Freezing one spin at a time: a lower bound for a 12-site piece of the triangular lattice in the Hubbard model

The sites, with one orbital each, lie on a triangular grid:

 1   2   3
   4   5   6   7
     8   9      10
          11  12

The 19 nearest-neighbour bonds are 1–2–3, 4–5–6–7, 8–9, 11–12, 1–4, 2–4, 2–5, 3–5, 3–6, 4–8, 5–8, 5–9, 6–9, 7–10, 9–11 and 10–12. The Hamiltonian is H = −t Σ hᵢⱼ + U Σ nᵢ↑nᵢ↓, where hᵢⱼ = Σσ (c†ᵢσ cⱼσ + h.c.) hops along a bond. Here t = 1 and U = 4, so energies are in units of t.

We bound E₀, the lowest energy of this finite lattice model with 10 electrons, from below using only 12×12 matrices.

Bounds are rounded outwards (lower ones down, upper ones up), unless marked “about”. Gaps and percentages come from the printed numbers.

The one-electron levels are −3.842, −2, −1.369, −1.303, −0.618, 0, 1 (twice), 1.281, 1.618, 1.929 and 2.303, so 10 free electrons close a shell below a gap of 0.618. Minimizing the one-body part and the interaction separately gives about −18.26. From above, the best determinant found, which breaks spin symmetry with |n↑ − n↓| up to 0.75, gives −10.608 and a Lanczos vector of spin 0 over 627,264 determinants gives E₀ ≤ −12.229, a correlation energy of 1.621.

Every multiplet has a state with five electrons of each spin. Write H = H↑ + H↓, where H↑ has the up spins' one-body terms and half of the interaction. The down electrons don't move in H↑ (a Falicov–Kimball model), so its minimum is found by freezing them on five sites, raising those by 2, and filling the lowest five levels. H↓ has the same minimum. There are 792 patterns, in 406 symmetry classes, and all were bounded in interval arithmetic in 0.01 s. These are the lowest eight and the highest two. A bond is cut if just one of its ends holds a frozen electron.

frozen on | equivalent patterns | bonds cut | moving electrons there | energy ≥
{1, 3, 4, 5, 7} | 2 | 11 | 0.82 | −6.5804
{1, 5, 8, 10, 11} | 2 | 13 | 0.81 | −6.5679
{1, 2, 5, 8, 10} | 2 | 11 | 0.83 | −6.5508
{1, 3, 5, 7, 9} | 2 | 13 | 0.85 | −6.5378
{1, 2, 5, 6, 8} | 2 | 11 | 0.88 | −6.5239
{1, 2, 5, 10, 11} | 2 | 12 | 0.85 | −6.5012
{1, 5, 6, 8, 10} | 2 | 13 | 0.88 | −6.4983
{1, 2, 5, 7, 8} | 2 | 11 | 0.85 | −6.4935
{3, 7, 10, 11, 12} | 2 | 5 | 1.04 | −5.4459
{6, 7, 10, 11, 12} | 2 | 4 | 1.29 | −5.4385

With {1, 3, 4, 5, 7} frozen, the filled levels are −2.983, −1.624, −1.042, −0.721 and −0.209, and the next is 1.026. Before rounding, the filled levels add up to the table's first energy, so E₀ ≥ 2×(−6.5804) = −13.1608. That closes 85% of the distance from −18.26 to the upper bound and leaves 57% of the correlation energy.

Nothing yet makes the frozen and the moving electrons share one density, as the two spins do at Sᶻ = 0 in any multiplet. Adding Σ wᵢ(nᵢ↑ − nᵢ↓) to H↑ and subtracting it from H↓ leaves H unchanged, and keeps the halves mirror images. A moving electron now pays wᵢ and a frozen one −wᵢ. The table gives mean densities per spin and site for the pattern above, each rounded on its own, and tuned values of w, with w₁ = 0.

equivalent sites | frozen | moving | trial state | w
1 | 1 | 0.11 | 0.37 | 0
2, 4 | 1/2 | 0.41 | 0.39 | 0.1
3, 8 | 1/2 | 0.42 | 0.43 | 0.09
5 | 1 | 0.19 | 0.33 | 0.03
6, 9 | 0 | 0.55 | 0.39 | 0.11
7, 11 | 1/2 | 0.40 | 0.47 | 0.11
10, 12 | 0 | 0.57 | 0.47 | 0.11

lowest patterns now | bonds cut | filled levels' sum ≥ | Σw over the pattern | energy ≥
{4, 6, 9, 10, 11} | 12 | −5.8809 | 0.54 | −6.4209
{2, 6, 8, 10, 11} | 15 | −5.9009 | 0.52 | −6.4209
{1, 3, 4, 7, 9} | 13 | −6.0079 | 0.41 | −6.4179
{2, 6, 9, 10, 12} | 12 | −5.8746 | 0.54 | −6.4146
{1, 3, 4, 5, 7} | 11 | −6.0837 | 0.33 | −6.4137
{1, 2, 8, 10, 11} | 11 | −6.0012 | 0.41 | −6.4112

So E₀ ≥ 2×(−6.4209) = −12.8418, and the gap shrinks by 34%, to 38% of the correlation energy. For other U and electron numbers N the same steps give:

U | N | a lowest pattern at w = 0 | bonds cut | E₀ ≥ | with tuned w | E₀ ≤ (determinant)
−4 | 10 | {2, 6, 8, 10, 11} | 15 | −30.635 | −30.396 | −27.980
0.5 | 10 | {1, 2, 5, 6, 9} | 10 | −17.395 | −17.265 | −17.197
2 | 10 | {1, 2, 5, 6, 8} | 11 | −15.170 | −14.928 | −14.012
8 | 10 | {1, 5, 8, 10, 11} | 13 | −10.843 | −10.546 | −7.358
16 | 10 | {1, 2, 8, 10, 11} | 11 | −9.086 | −8.746 | −5.274
4 | 4 | {10, 12} | 2 | −11.407 | −10.860 | −10.282
4 | 6 | {7, 10, 12} | 2 | −13.560 | −13.087 | −11.729
4 | 8 | {1, 2, 3, 8} | 8 | −14.331 | −13.939 | −11.947
4 | 12 | {2, 4, 5, 6, 10, 11} | 14 | −10.392 | −9.812 | −6.993
4 | 14 | {2, 3, 4, 5, 8, 9, 10} | 8 | −4.483 | −3.610 | −0.970
4 | 16 | {1, 2, 3, 4, 5, 6, 8, 9} | 2 | 3.175 | 4.015 | 6.184